A renormalized lower bound for the Heisenberg chain

Each site n ∈ ℤ has a spin ½, with Pauli matrices Xₙ, Yₙ, Zₙ, and

H = Σₙ [XₙXₙ₊₁ + YₙYₙ₊₁ + ZₙZₙ₊₁].

Bound the ground-state energy per site, e, by consistent marginals that a matrix-product tensor compresses.

Bounds are rounded outwards (lower ones down, upper ones up). Gaps come from the printed numbers.

Turning every second spin by π about y makes the summand −XₙXₙ₊₁ + YₙYₙ₊₁ − ZₙZₙ₊₁, and all below is in that frame. Take the matrix-product state with A(↑) = [[8, −1], [−1, 0]] and A(↓) = [[2, 5], [5, 0]]. On the entries 11, 12, 22 of a symmetric M, its transfer map M → ΣAMAᵀ is [[68, 4, 26], [2, 26, 0], [26, 0, 0]], with leading eigenvalue 76.94. Contracting with the fixed point [[0.747, 0.029], [0.029, 0.253]] (shown rounded) on both sides gives ⟨XₙXₙ₊₁⟩ = 0.59377, ⟨YₙYₙ₊₁⟩ = −0.53338 and ⟨ZₙZₙ₊₁⟩ = 0.58078, so e ≤ −1.7079. Bond dimension χ = 48 gives e ≤ −1.7725. The best product state found has −1.0000, which puts the correlation energy at about 0.7725. Gaps to −1.7725, in brackets below, are fractions of that.

Minimizing the energy over density matrices of a window whose left and right marginals agree gives e ≥ −3.00001 on 2 sites (159%), −2.00001 on 3 (29%), −2.00001 on 4 (29%), −1.869 on 5 (12%), −1.869 on 6 (12%), −1.826 on 7 (6.9%) and −1.826 on 8 (6.9%), the last in 12 s.

Beyond six sites, keep only ω = (1⊗W⊗1)ρ(1⊗W⊗1)ᵀ, of side 4χ², where W sends the inner spins to the product of their matrices: ↑↑ → [[65, −8], [−8, 1]], ↑↓ → [[11, 40], [−2, −5]], ↓↑ → [[11, −2], [40, −5]], ↓↓ → [[29, 10], [10, 25]], and so on. If R and L multiply in one more spin's matrix on the right and on the left, the next length's ω′ ⪰ 0 has tr_right ω′ = (1⊗R)ω(1⊗R)ᵀ and tr_left ω′ = (L⊗1)ω(L⊗1)ᵀ. The state is also averaged over the rotation by π about z and the rotation by π about x, which the six-site ρ must respect. The true state meets all these conditions whatever the tensor, so each entry below is a lower bound on e. A column ends when it stalls, closes the gap or reaches a preset length.

sites | side of ρ | the tensor above | a χ = 3 tensor with energy −1.743 | a χ = 4 tensor with energy −1.7642
8 | 256 | −1.826 (6.9%), 0.2 s | −1.826 (6.9%), 0.5 s | −1.826 (6.9%), 3 s
12 | 4096 | −1.810 (4.9%), 0.3 s | −1.797 (3.2%), 2 s | −1.796 (3.0%), 15 s
16 | 65536 | −1.809 (4.7%), 0.4 s | −1.789 (2.1%), 2 s | −1.786 (1.7%), 19 s
24 | 2²⁴ | −1.809 (4.7%), 0.8 s | −1.785 (1.6%), 4 s | −1.7798 (0.94%), 42 s
32 | 2³² | not run | −1.784 (1.5%), 6 s | not run

Compression leaves a gap of 0.0073 at best in this table, 7.3 times smaller than the 0.0535 of eight full sites. A random χ = 2 tensor gives −1.806 (4.3%) on 12 sites, which beats the tensor above there. Altogether −1.7798 ≤ e ≤ −1.7725. The lower bound comes from the table's entry for 24 sites and χ = 4, and the upper from the state with χ = 48, by separate certificates that are not printed.

uncertified mean, in the turned frame | optimum on 24 sites, χ = 4 | a trial state of large χ
XₙXₙ₊₁ | 0.5935 | 0.5908
YₙYₙ₊₁ | −0.5930 | −0.5908
ZₙZₙ₊₁ | 0.5933 | 0.5908